Moment hierarchy for the transverse-field Ising antiferromagnet on the stacked prismatic pentagonal lattice, J = (1, 1, 1, 1, 1), h = 0.8

Spins 1/2 with Pauli matrices X, Y, Z sit on the infinite stacked prismatic pentagonal lattice (identical layers directly above each other). Its 3D cell has three sites (A, B1, B2), and B2(−1,0,0) is B2 shifted by (−1,0,0) cells. Each cell's eight bonds form five symmetry classes:
class 1, J₁ = 1: B1–B2, B1–B2(−1,0,0) (in a layer, making chains)
class 2, J₂ = 1: A–B1, A–B2(0,−1,0) (in a layer, making three-site paths)
class 3, J₃ = 1: A–A(1,0,0) (in a layer, making chains)
class 4, J₄ = 1: B1–B1(0,0,1), B2–B2(0,0,1) (between layers, making chains)
class 5, J₅ = 1: A–A(0,0,1) (between layers, making chains)
H = Σ J ZᵢZⱼ − h Σ Xᵢ counts each bond once, with h = 0.8. Bound the ground-state energy per site, e.

Bounds and proved ranges are rounded outwards (lower ends down, upper ends up). Gaps and percentages come from the printed numbers.

Let z₁, z₂, z₃, z₄, z₅ be the means of ⟨ZZ⟩ over each class and x(A), x(B) those of ⟨X⟩ over each letter's sites. Then e = (2/3)z₁ + (2/3)z₂ + (1/3)z₃ + (2/3)z₄ + (1/3)z₅ − (4/15)x(A) − (8/15)x(B). A site's X term anticommutes with its half of its bonds, of norm 3 at an A site and 2.5 at a B site. Their squares add, so e ≥ −(1/3)√(0.8² + 3²) − (2/3)√(0.8² + 2.5²) ≥ −2.7849.

Any state bounds e from above. These repeat a unit along the given cell vectors, perhaps with commuting or disjoint gates on top, so that interval arithmetic can evaluate them on the infinite lattice.
optimized unit | repeated by | e ≤
six unentangled spins | (1,0,0) (0,1,1) (0,0,2) | −2.0945
six spins with 16 commuting gates exp(−iθSᶻSᶻ), one a bond, in local axes | (1,0,0) (0,1,1) (0,0,2) | −2.0970
one 12-site cluster | (2,0,0) (1,−1,1) (0,0,2) | −2.0958
one 12-site cluster joined by three 4-site gates | (2,0,0) (1,−1,1) (0,0,2) | −2.0972

The matrix ⟨P†Q⟩ over any list of operators is positive semidefinite in every state. A ground state averaged over symmetries keeps its energy, so entries can be equated under translations and 8 point operations, and many vanish or coincide by spin symmetries and time reversal. Optimizing over the remaining entries, or moments, is a semidefinite program, whose dual certificate is verified in interval arithmetic. Lists are centred on A and B1, with 1 included, and reach is the sum of an operator's sites' distances from the centre, in bonds. For example, with A, B1, A(1,0,0), A(0,0,1) as sites 0 to 3, the matrix's real part includes
P \ Q | Z₀ | Z₁ | Z₂ | Z₃ | iY₀
Z₀ | 1 | z₂ | z₃ | z₅ | x(A)
Z₁ | z₂ | 1 | ⟨Z₁Z₂⟩ | ⟨Z₁Z₃⟩ | 0
Z₂ | z₃ | ⟨Z₁Z₂⟩ | 1 | ⟨Z₂Z₃⟩ | 0
Z₃ | z₅ | ⟨Z₁Z₃⟩ | ⟨Z₂Z₃⟩ | 1 | 0
iY₀ | x(A) | 0 | 0 | 0 | 1

rung | operators added (how many at each centre) | moments | e ≥ | relative gap to −2.0972 | seconds
1 | X, Y, Z to reach 1 (21+18); H's own bond strings to reach 1 (6+5) | 64 | −2.7382 | 31% | <0.1
2 | X, Y, Z to reach 2 (81+63); H's own bond strings to reach 4 (38+29) | 437 | −2.3603 | 13% | 0.1
3 | other Pauli strings on bonds to reach 1 (48+40) | 835 | −2.3531 | 12% | 0.4
4 | X, Y, Z to reach 3 (213+165); other Pauli strings on bonds to reach 4 (304+232) | 4413 | −2.3518 | 12% | 19

Starting from rung 3's −2.3531, each group of operators is either dropped or extended by one shell, and the extensions' gains were used to choose rung 4:
operators | e ≥ if dropped | next reach (how many) | moments | e ≥ if extended
X, Y, Z | −2.7285 | 3 (213+165) | 1634 | −2.3526
H's own bond strings | −2.3532 | 5 (110+83) | 1449 | −2.3531
other Pauli strings on bonds | −2.3603 | 3 (272+208) | 2968 | −2.3518
Dropping X, Y, Z costs most, 0.3754 or 147% of that rung's gap. Of the extensions that were run, that of other Pauli strings on bonds gains most, 0.0013 or 0.51% of that rung's gap.

Rung 4 raises the −2.7849 found by hand to −2.3518, with a separate certificate that isn't printed. So −2.3518 ≤ e ≤ −2.0972, which is 0.0027 to 0.2573 below the unentangled state's −2.0945. Diagonalizing 15 sites with periods (2,0,−1) (1,0,2) (0,1,1) gives an uncertified −1.7697, which the upper bound rules out for the infinite lattice. Minimizing and maximizing a mean under rung 3 and e ≤ −2.0972 bounds it too.
symmetry-averaged mean | rung 4, uncertified | best trial state | proved range
z₁ | −0.812 | −0.973 | ≤ −0.011
z₂ | −0.707 | −0.894 | ≤ −0.024
z₃ | −0.686 | 0.814 | not run
z₄ | −0.967 | −0.973 | not run
z₅ | −0.973 | −0.838 | not run
x(A) | 0.166 | 0.408 | not run
x(B) | 0.183 | 0.164 | −0.237 to 0.620
ZZ on A–B1(0,0,1) (2 steps) | 0.707 | not run | ≥ 0.023
ZZ on A–A(1,0,1) (2 steps) | 0.686 | not run | ≥ −0.905
ZZ on A–B2(0,0,1) (3 steps) | −0.365 | not run | −0.955 to 0.209
ZZ on A–B1(1,0,1) (3 steps) | −0.045 | not run | not run
ZZ on A–B2(0,0,2) (4 steps) | 0.366 | not run | not run

At other values of h, rung 3 and a state with commuting gates, its repeating unit and angles chosen afresh for each row, give these bounds, beside some of the rung's uncertified means:
h | e ≥ | e ≤ | relative gap | x(A) | x(B) | ZZ on A–B1(0,0,1)
0.2 | −2.2856 | −2.0060 | 14% | 0.04 | 0.05 | 0.73
0.4 | −2.2989 | −2.0240 | 14% | 0.08 | 0.09 | 0.72
0.6 | −2.3213 | −2.0543 | 13% | 0.13 | 0.14 | 0.72
1 | −2.3943 | −2.1518 | 11% | 0.22 | 0.24 | 0.69
1.2 | −2.4450 | −2.2183 | 10% | 0.26 | 0.29 | 0.68
1.6 | −2.5758 | −2.3839 | 8.0% | 0.36 | 0.39 | 0.63